Adsorbed layer on the honeycomb lattice, with a hard core, V₂, V₃, V₄ and V₅

The infinite honeycomb lattice consists of the integer points (x, y) with x − y not divisible by 3, with metric R² = x² + xy + y². Each site has an occupation n = 0 or 1, and H = Σ V nᵢnⱼ, counting each pair once, with couplings labelled by symmetry class. No two particles may form a pair of class 1. The particles model adatoms on the threefold hollows of a close-packed layer, ignoring any lower symmetry of the substrate.

class | R² | example | pairs per site
1 | 1 | (1,0) to (0,1) | 3/2
2 | 3 | (2,0) to (0,1) | 3
3 | 4 | (−1,0) to (1,0) | 3/2
4 | 7 | (−2,0) to (0,1) | 3
5 | 9 | (−2,0) to (1,0) | 3

Bound the least energy per site E₀ at each coverage θ from 0 to 1/3, for (V₂, V₃, V₄, V₅) = (4, 3, 1, 1).

With spatial averages θ = ⟨n⟩ and P = ⟨nᵢnⱼ⟩, the energy per site is E = 3V₂P₂ + (3/2)V₃P₃ + 3V₄P₄ + 3V₅P₅. An inequality that holds in every state of a small cluster can be averaged over all the cluster's symmetry images. That makes it a linear constraint on these moments in any configuration, periodic or not. Below, a, b, c, … are the values on a cluster's sites, in order, and brackets give the classes of their pairs. Coexisting domains of two structures attain the chord between their points (θ, E). Kanamori's method proves a chord to be E₀ by writing E minus the chord as a sum of nonnegative terms.

For (4, 3, 1, 1), E = 12P₂ + (9/2)P₃ + 3P₄ + 3P₅. A search of periodic cells suggests these structures, with moments (θ, P₂, P₃, P₄, P₅):
I: the empty lattice; (0, 0, 0, 0, 0); E = 0
II: particles only at (1,0), with periods (2,2), (−2,4) (8-site 2×2 cell); (1/8, 0, 0, 0, 0); E = 0
III: particles only where 4x − y ≡ 1, 8 mod 18 (12-site cell); (1/6, 0, 0, 1/12, 0); E = 1/4
IV: particles only at (0,1), (2,1), with periods (2,2), (−2,4) (8-site 2×2 cell); (1/4, 0, 1/4, 0, 0); E = 9/8
V: particles only where 7x − y ≡ 1, 4, 14, 17, 19, 29 mod 30 (20-site cell); (3/10, 1/15, 2/15, 2/15, 1/30); E = 19/10
VI: particles only where x − y ≡ 1, 5 mod 9 (6-site cell); (1/3, 1/9, 1/9, 2/9, 0); E = 5/2

Chord I–II is exact, as E = 12P₂ + (9/2)P₃ + 3P₄ + 3P₅ ≥ 0.
On the 8-site cluster a (0,−1), b (1,−1), c (−1,0), d (1,0), e (2,0), f (−1,1), g (0,1), k (0,2) [ab, ac, bd, cf, de, dg, fg, gk excluded; ad, af, bc, be, bg, cg, df, dk, eg, fk in class 2; ag, bf, cd, ek in 3; ae, bk, ck, ef in 4; ak, ce in 5], the integer N = a+b+c+d+e+f+g+k has ⟨N⟩ = 8θ and ⟨N²⟩ = 8θ + 20P₂ + 8P₃ + 8P₄ + 4P₅, so (N−1)(N−2) ≥ 0 gives L₁ = 1 − 8θ + 10P₂ + 4P₃ + 4P₄ + 2P₅ ≥ 0.
Chord II–III is exact, as E − (6θ − 3/4) = (3/4)L₁ + (9/2)P₂ + (3/2)P₃ + (3/2)P₅ ≥ 0.
On the 7-site cluster a (1,0), b (2,0), c (−1,1), d (0,1), e (2,1), f (0,2), g (1,2) [ab, ad, be, cd, df, eg, fg excluded; ac, ae, af, bd, bg, cf, dg, ef in 2; ag, bf, de in 3; bc, cg in 4; ce in 5], N = a+b+c+d+e+f+g has ⟨N⟩ = 7θ and ⟨N²⟩ = 7θ + 16P₂ + 6P₃ + 4P₄ + 2P₅, so (N−1)(N−2) ≥ 0 gives L₂ = 1 − 7θ + 8P₂ + 3P₃ + 2P₄ + P₅ ≥ 0.
Chord III–IV is exact, as E − ((21/2)θ − 3/2) = (3/2)L₂ + (3/2)P₅ ≥ 0.
On a (−1,0), b (1,0), c (2,0), d (−1,1), e (0,1) [ad, bc, be, de excluded; ae, bd, ce in 2; ab in 3; cd in 4; ac in 5], N = a+b+c+d+e has ⟨N⟩ = 5θ and ⟨N²⟩ = 5θ + 6P₂ + 2P₃ + 2P₄ + 2P₅, so (N−1)(N−2) ≥ 0 gives L₃ = 1 − 5θ + 3P₂ + P₃ + P₄ + P₅ ≥ 0.
On a (0,−1), b (−1,0), c (1,0), d (2,0), e (−1,1), f (0,1), g (2,1), k (0,2), add these lines, whose means follow the arrows:
  −(a + b + d + g + k) − 2(c + e + f) → −11θ
  2ce + ac + ae + bf + cg + ck + df + ek + gk → 10P₂
  af + bc + fg → 3P₃
  de → P₄
  ak + bd + eg → 3P₅
Over 59 allowed states the least sum is −2, so L₄ = 2 − 11θ + 10P₂ + 3P₃ + P₄ + 3P₅ ≥ 0.
On a (3,−2), b (0,−1), c (1,−1), d (−1,0), e (1,0), f (2,0), g (−1,1), k (0,1), l (2,1), m (0,2), o (1,2) [11 pairs excluded; ac, af, be, bg, cd, cf, ck, dk, eg, el, em, fk, fo, gm, ko, lm in 2; ae, bk, cg, de, eo, fm, kl in 3; ab, al, bf, cl, cm, dm, fg, go in 4; ak, bm, co, df, gl in 5; ad, ao, bl, do in a further class 6, with R² = 12; ag, am, bo, dl in a further class 7, with R² = 13], N = b+c+d+e+f+g+k+l+m+o−a has ⟨N⟩ = 9θ and ⟨N²⟩ = 11θ + 24P₂ + 10P₃ + 8P₄ + 6P₅, so (N−2)(N−3) ≥ 0 gives L₅ = 3 − 17θ + 12P₂ + 5P₃ + 4P₄ + 3P₅ ≥ 0.
On a (0,−1), b (1,−1), c (−1,0), d (1,0), e (2,0), f (−1,1), g (0,1), k (2,1), l (0,2), add:
  −c − 2(a + b + e + k) − 3(f + l) − 4(d + g) → −23θ
  3(df + dl) + 2(ad + af + bg + dk + eg + fl + kl) + bc + be + cg → 23P₂
  2(ag + gk) + bf + cd + el → 7P₃
  bl + ef → 2P₄
  2(al + fk) + ce → 5P₅
Over 83 allowed states the least sum is −4, so L₆ = 4 − 23θ + 23P₂ + 7P₃ + 2P₄ + 5P₅ ≥ 0.
Chord IV–V is exact, as E − ((31/2)θ − 11/4) = (1/8)L₃ + (1/8)L₄ + (5/8)L₅ + (1/8)L₆ ≥ 0.
On the regular hexagon a (1,0), b (2,0), c (0,1), d (2,1), e (0,2), f (1,2) [ab, ac, bd, ce, df, ef excluded; ad, ae, bc, bf, cf, de in 2; af, be, cd in 3], N = a+b+c+d+e+f has ⟨N⟩ = 6θ and ⟨N²⟩ = 6θ + 12P₂ + 6P₃, so (N−1)(N−2) ≥ 0 gives L₇ = 1 − 6θ + 6P₂ + 3P₃ ≥ 0.
Chord V–VI is exact, as E − (18θ − 7/2) = 3L₃ + (1/2)L₇ ≥ 0.

So at chemical potential μ the ground state has θ = 1/8 for 0 < μ < 6, θ = 1/6 for 6 < μ < 21/2, θ = 1/4 for 21/2 < μ < 31/2 and θ = 3/10 for 31/2 < μ < 18. A linear program at fixed θ also bounds E₀, starting from the range that the one-site moment leaves each term alone (Fréchet's inequalities). The table gives its bound at the θ of II, III, IV, V and VI as larger clusters are admitted, and the worst gap there, relative to |E| = 5/2 of VI.

θ | 1/8 | 1/6 | 1/4 | 3/10 | 1/3 | gap
each term alone (Fréchet) | 0 | 0 | 0 | 0 | 0 | 100%
plus L on ≤ 5 sites | 0 | 0 | 3/4 | 3/2 | 2 | 20%
plus L on ≤ 6 sites | 0 | 0 | 1 | 19/10 | 5/2 | 10%
plus L on ≤ 7 sites | 0 | 1/4 | 9/8 | 19/10 | 5/2 | 0
plus L on ≤ 8 sites | 0 | 1/4 | 9/8 | 19/10 | 5/2 | 0
plus L on ≤ 9 sites | 0 | 1/4 | 9/8 | 19/10 | 5/2 | 0
plus L on ≤ 11 sites | 0 | 1/4 | 9/8 | 19/10 | 5/2 | 0

The searches whose results were kept took 0.2 s, with candidate clusters and inequalities already listed.